Ising model on the ABC-stacked triangular lattice: how to share the energy among clusters

The infinite ABC-stacked triangular lattice consists of the integer points (x, y, z) with x − y ≡ z mod 3, with metric R² = x² + xy + y² + 4z². Each site has a spin σ = ±1, and H = Σ J σᵢσⱼ − Σ h σᵢ, counting each pair once, with couplings labelled by symmetry class.

class | R² | example | pairs per site
1 | 3 | (0,0,0) to (1,1,0) | 3
2 | 5 | (0,0,0) to (1,0,1) | 3
3 | 8 | (0,0,0) to (0,2,1) | 3

Bound the ground-state energy per site, E₀, for (J₁, J₂, J₃, h) = (5, 3, 3, 36), (5, 1, 2, 33) and (5, 1, 2, 22).

With spatial averages M = ⟨σ⟩ and C = ⟨σᵢσⱼ⟩, the energy per site is E = 3J₁C₁ + 3J₂C₂ + 3J₃C₃ − hM. If a cluster's energy ε averages to E over its symmetry images, then E₀ ≥ min ε. Equal shares divide each coefficient by the number of such terms in the cluster. Optimized shares, from a linear program, move weight between terms that are congruent under the lattice's symmetries. Consistent marginals also allow differences of congruent products that are not in H, which average to zero too. Every bound is checked exactly on all states. The clusters need not be nested, and a site's letter also stands for its value.

sites | cluster | terms in M, C₁, C₂, C₃ | states up to symmetry
6 | a (0,0,0), b (1,1,0), c (−1,2,0), d (1,0,1), e (−1,1,1), f (0,2,1) | 6, 6, 6, 3 | 13
8 | a (0,1,−1), b (0,0,0), c (1,1,0), d (−1,2,0), e (1,0,1), f (−1,1,1), g (0,2,1), k (0,1,2) | 8, 6, 12, 3 | 46
10 | a (2,−1,0), b (0,0,0), c (3,0,0), d (1,1,0), e (−1,2,0), f (2,2,0), g (0,3,0), k (1,0,1), l (2,1,1), m (0,2,1) | 10, 15, 9, 6 | 208
13 | a (2,0,−1), b (0,1,−1), c (1,2,−1), d (2,−1,0), e (0,0,0), f (3,0,0), g (1,1,0), k (−1,2,0), l (2,2,0), m (0,3,0), o (1,0,1), p (2,1,1), r (0,2,1) | 13, 18, 18, 12 | 828

The 6-site cluster can be checked by hand. The table below lists its states up to symmetry, with their sums of the terms in M, C₁, C₂, C₃, and their energies.
For (5, 3, 3, 36), equal shares for (M, C₁, C₂, C₃) are (−6, 5/2, 3/2, 3), which gives ε₁ ≥ −17.
For (5, 1, 2, 33), equal shares are (−11/2, 5/2, 1/2, 2), which gives ε₂ ≥ −17.
For (5, 1, 2, 22), equal shares are (−11/3, 5/2, 1/2, 2), which gives ε₃ ≥ −40/3.

abcdef | sums of its terms | 2ε₁ | 2ε₂ | 6ε₃
++++++ | 6, 6, 6, 3 | −6 | −18 | 12
+++++− | 4, 2, 2, 1 | −26 | −28 | −40
++++−− | 2, 2, −2, −1 | −26 | −18 | −32
+++−−− | 0, 6, −6, −3 | −6 | 12 | 36
++−++− | 2, −2, 2, −1 | −34 | −34 | −80
++−+−− | 0, −2, 2, −3 | −22 | −20 | −60
++−−++ | 2, −2, −2, 3 | −22 | −22 | −44
++−−+− | 0, −2, −2, 1 | −10 | −8 | −24
++−−−− | −2, 2, −2, −1 | 22 | 26 | 56
+−−+−− | −2, −2, 2, −1 | 14 | 10 | 8
+−−−−+ | −2, −2, −2, 3 | 26 | 22 | 44
+−−−−− | −4, 2, 2, 1 | 70 | 60 | 136
−−−−−− | −6, 6, 6, 3 | 138 | 114 | 276

For (5, 3, 3, 36), take σ = −1 only where 2x − y + z ≡ 0, 2 mod 6 (6-site cell). Its moments (M, C₁, C₂, C₃) are (1/3, −1/9, 1/9, −1/3), so E₀ ≤ −47/3. The table gives a lowest state of each cluster under equal shares, and its lower bounds. Gaps, in brackets, are relative to the ordering energy (a uniformly random configuration’s energy minus this one’s), 47/3. An entry “same” repeats the bound to its left.

sites | lowest state | equal | optimized | marginals
6 | ++−++− | −17 (8.5%) | same | same
8 | +++−++−+ | −23 (47%) | −49/3 (4.3%) | −47/3
10 | +++−++++−− | −97/5 (24%) | −177/11 (2.7%) | same
13 | ++−+−+−++++−+ | −709/39 (16%) | −177/11 (2.7%) | same

So E₀ = −47/3. On 8 sites equal shares pick +++−++−+, which, averaged over the cluster's symmetries, gives ⟨b⟩ = 1/3 but ⟨a⟩ = 1, although these are congruent. On 8 sites optimized shares still allow +++++−−− (1/6), +++−++−+ (1/3) and +++−++−− (1/2), which give ⟨bce⟩ = 2/9 but ⟨abc⟩ = 0.

For (5, 1, 2, 33), take σ = −1 only at (0,0,0), with periods (1,0,1), (3,−2,−1), (1,2,−1) (4-site cell). Its moments are (1/2, 0, 1/3, 0), so E₀ ≤ −31/2. Gaps, in brackets, are relative to the ordering energy, 31/2.

sites | lowest state | equal | optimized | marginals
6 | ++−++− | −17 (9.7%) | same | same
8 | +++−++−+ | −45/2 (45%) | −47/3 (1.1%) | −31/2
10 | +++−+++++− | −277/15 (19%) | −177/11 (3.8%) | same
13 | ++−+++−+++++− | −667/39 (10%) | −177/11 (3.8%) | same

So E₀ = −31/2.

For (5, 1, 2, 22), take σ = −1 only where y ≡ 0 mod 3 (3-site cell). Its moments are (1/3, −1/3, 1/9, 1/9), so E₀ ≤ −34/3. Gaps, in brackets, are relative to the ordering energy, 34/3.

sites | lowest state | equal | optimized | marginals
6 | ++−++− | −40/3 (18%) | same | same
8 | +++−++−+ | −17 (50%) | −12 (5.9%) | −34/3
10 | +++−++++−− | −182/15 (7.1%) | −34/3 | same
13 | ++−+−+−++++−+ | −473/39 (7.0%) | −34/3 | same

So E₀ = −34/3.

The linear programs for the two largest clusters took 0.1 s on 10 sites and 0.3 s on 13 sites.